Order of two Bloch levels at X in a tetragonal lattice with space group P4̄c2

A particle in the infinite continuum has H = −∇² + V, with

V = −0.2 C₁ + 0.2 C₂ + 0.2 C₃
C₁ = cos x + cos y
C₂ = sin x sin y sin z
C₃ = sin 2x sin y cos z − sin x sin 2y cos z

The coordinates are the phases bᵢ·r of the cell's reciprocal basis, so ∇² = ∂x² + ∂y² + 1.5∂z², with energies in units of ħ²b₁²/2m. Reciprocal vectors G = (h, j, l) have integer entries, and |G|² = h² + j² + 1.5l².

At Bloch vector k = (1/2, 0, 0), sector A is even under (x, y, z) → (−x, y, z + π) and (−x, −y, z). Sector B is even under (x, −y, z + π), and odd under (−x, y, z + π). Bound their lowest levels, E_A and E_B, and Δ = E_B − E_A.

Bounds and percentage ranges are rounded outwards (lower limits down, upper ones up), and each term in a sum's upper bound is rounded up. Percentages, and bounds on Δ for this V, come from the printed numbers.

Term by term V ≥ −(0.2×2 + 0.2×1 + 0.2×2) = −1, and subdividing the cell proves V ≥ v = −0.401.

Sector A has symmetrized waves of kinetic energy 0.25, 1.25, 2.25, …, of which nine are needed.

function | kinetic energy t | mean square
f₁ = cos(x/2) | 0.25 | 1/2
f₂ = cos(x/2) cos y | 1.25 | 1/4
f₃ = cos(3x/2) | 2.25 | 1/2
f₄ = sin(x/2) sin y sin z | 2.75 | 1/8
f₅ = sin(3x/2) sin y cos z | 4.75 | 1/8
f₆ = sin(3x/2) sin y sin z | 4.75 | 1/8
f₇ = sin(x/2) sin 2y cos z | 5.75 | 1/8
f₈ = sin(3x/2) sin 2y cos z | 7.75 | 1/8
f₉ = sin(5x/2) sin y cos z | 8.75 | 1/8

C₁f₁ = (1/2) f₁ + f₂ + (1/2) f₃
C₂f₁ = (1/2) f₄ + (1/2) f₆
C₃f₁ = (1/2) f₅ − (1/2) f₇ − (1/2) f₈ + (1/2) f₉
Vf₁ = −0.1 f₁ − 0.2 f₂ − 0.1 f₃ + 0.1 f₄ + 0.1 f₅ + 0.1 f₆ − 0.1 f₇ − 0.1 f₈ + 0.1 f₉

So f₁ has energy θ = 0.25 − 0.1 = 0.15, and squared couplings (after normalization) w₂ = 0.2²/2 = 0.02, w₃ = 0.1² = 0.01, w₄ = 0.1²/4 = 0.0025, w₅ = 0.1²/4 = 0.0025, w₆ = 0.1²/4 = 0.0025, w₇ = 0.1²/4 = 0.0025, w₈ = 0.1²/4 = 0.0025 and w₉ = 0.1²/4 = 0.0025. Orthogonal to f₁, H ≥ t + v ≥ 1.25 − 0.401 = 0.849. By the Schur complement, any E below 0.849 with Σ w/(t + v − E) ≤ θ − E is a lower bound. At E = 0.113 the sum is 0.02/0.736 + 0.01/1.736 + 0.0025/2.236 + 0.005/4.236 + 0.0025/5.236 + 0.0025/7.236 + 0.0025/8.236 ≤ 0.0272 + 0.0058 + 0.0012 + 0.0012 + 0.0005 + 0.0004 + 0.0004 = 0.0367, and θ − E = 0.037, so E_A ≥ 0.113. Temple's inequality, with variance Σw = 0.045 and the second level at least 0.849, gives 0.15 − 0.045/0.699 ≥ 0.085. V averages −0.1 in f₂, so f₁ + u f₂ has energy (0.15 − 0.2 u + 0.575 u²)/(1 + 0.5 u²), and u = 0.2 gives E_A ≤ 0.131.

Sector B starts at t = 0.25, 1.25, 2.25, …, of which nine are needed.

function | t | mean square
g₁ = sin(x/2) | 0.25 | 1/2
g₂ = sin(x/2) cos y | 1.25 | 1/4
g₃ = sin(3x/2) | 2.25 | 1/2
g₄ = cos(x/2) sin y sin z | 2.75 | 1/8
g₅ = cos(3x/2) sin y sin z | 4.75 | 1/8
g₆ = cos(3x/2) sin y cos z | 4.75 | 1/8
g₇ = cos(x/2) sin 2y cos z | 5.75 | 1/8
g₈ = cos(3x/2) sin 2y cos z | 7.75 | 1/8
g₉ = cos(5x/2) sin y cos z | 8.75 | 1/8

C₁g₁ = −(1/2) g₁ + g₂ + (1/2) g₃
C₂g₁ = (1/2) g₄ − (1/2) g₅
C₃g₁ = (1/2) g₆ − (1/2) g₇ + (1/2) g₈ − (1/2) g₉
Vg₁ = 0.1 g₁ − 0.2 g₂ − 0.1 g₃ + 0.1 g₄ − 0.1 g₅ + 0.1 g₆ − 0.1 g₇ + 0.1 g₈ − 0.1 g₉

Here θ = 0.25 + 0.1 = 0.35, and w₂ = 0.2²/2 = 0.02, w₃ = 0.1² = 0.01, w₄ = 0.1²/4 = 0.0025, w₅ = 0.1²/4 = 0.0025, w₆ = 0.1²/4 = 0.0025, w₇ = 0.1²/4 = 0.0025, w₈ = 0.1²/4 = 0.0025 and w₉ = 0.1²/4 = 0.0025. E must stay below 1.25 − 0.401 = 0.849. At E = 0.302 the sum is 0.02/0.547 + 0.01/1.547 + 0.0025/2.047 + 0.005/4.047 + 0.0025/5.047 + 0.0025/7.047 + 0.0025/8.047 ≤ 0.0366 + 0.0065 + 0.0013 + 0.0013 + 0.0005 + 0.0004 + 0.0004 = 0.0470, and θ − E = 0.048, so E_B ≥ 0.302. Temple's inequality, with variance Σw = 0.045, gives 0.35 − 0.045/0.499 ≥ 0.259. V averages 0.1 in g₂, so g₁ + u g₂ has energy (0.35 − 0.2 u + 0.675 u²)/(1 + 0.5 u²), and u = 0.2 gives E_B ≤ 0.331.

So far 0.171 ≤ Δ ≤ 0.218, which already puts A lower. Now let P project on a sector's n functions of least kinetic energy, listed above or not. Ritz's upper bound ignores the rest. Schur's lower bound keeps the couplings to them, but lowers V to −0.401 among them. Aronszajn's lowers W = V + 0.401 ≥ 0 to WP(PWP)⁻¹PW, and also bounds the second level, which Temple's inequality needs.

sector | n | Ritz (upper) | Schur | Aronszajn | Temple | (upper − best lower)/splitting | time
A | 1 | 0.150 | 0.113 | 0.117 | 0.092 | 17% | 2 ms
A | 3 | 0.1258 | 0.1224 | 0.1225 | 0.1121 | 1.7% | 2 ms
A | 7 | 0.1248 | 0.1226 | 0.1227 | 0.1138 | 1.1% | 3 ms
A | 18 | 0.12339 | 0.12279 | 0.12279 | 0.11894 | 0.30% | 4 ms
A | 40 | 0.1228267 | 0.1228233 | 0.1228234 | 0.1227854 | 0.0017% | 7 ms
B | 1 | 0.350 | 0.303 | 0.307 | 0.271 | 22% | 2 ms
B | 3 | 0.3253 | 0.3210 | 0.3211 | 0.3088 | 2.1% | 2 ms
B | 7 | 0.3240 | 0.3213 | 0.3213 | 0.3110 | 1.4% | 3 ms
B | 18 | 0.32225 | 0.32152 | 0.32152 | 0.31704 | 0.37% | 4 ms
B | 40 | 0.3215618 | 0.3215579 | 0.3215579 | 0.3215136 | 0.0020% | 7 ms

Hence 0.1987312 ≤ Δ ≤ 0.1987384, and A is lower. Among all the levels at this k (uncertified), E_A is band 1 and E_B is band 2.

First-order perturbation theory gives Δ = 0.2. Second order gives 0.15 − 0.02/1 − 0.01/2 − 0.0025/2.5 − 0.005/4.5 − 0.0025/5.5 − 0.0025/7.5 − 0.0025/8.5 ≈ 0.12181 for A, which is provably too low, by about 0.51% of |Δ|. For B it gives 0.35 − 0.02/1 − 0.01/2 − 0.0025/2.5 − 0.005/4.5 − 0.0025/5.5 − 0.0025/7.5 − 0.0025/8.5 ≈ 0.32181, which is provably too high, by 0.12% to 0.13% of |Δ|.

With λV in place of V, second order predicts Δ ≈ 0.2 λ.

λ | predicted | certified Δ
−1 | −0.200 | [−0.199, −0.198]
0.25 | 0.0500 | [0.0499, 0.0500]
0.5 | 0.100 | [0.0998, 0.0999]
1 | 0.200 | [0.198, 0.199]
2 | 0.400 | [0.390, 0.391]
4 | 0.800 | [0.735, 0.736]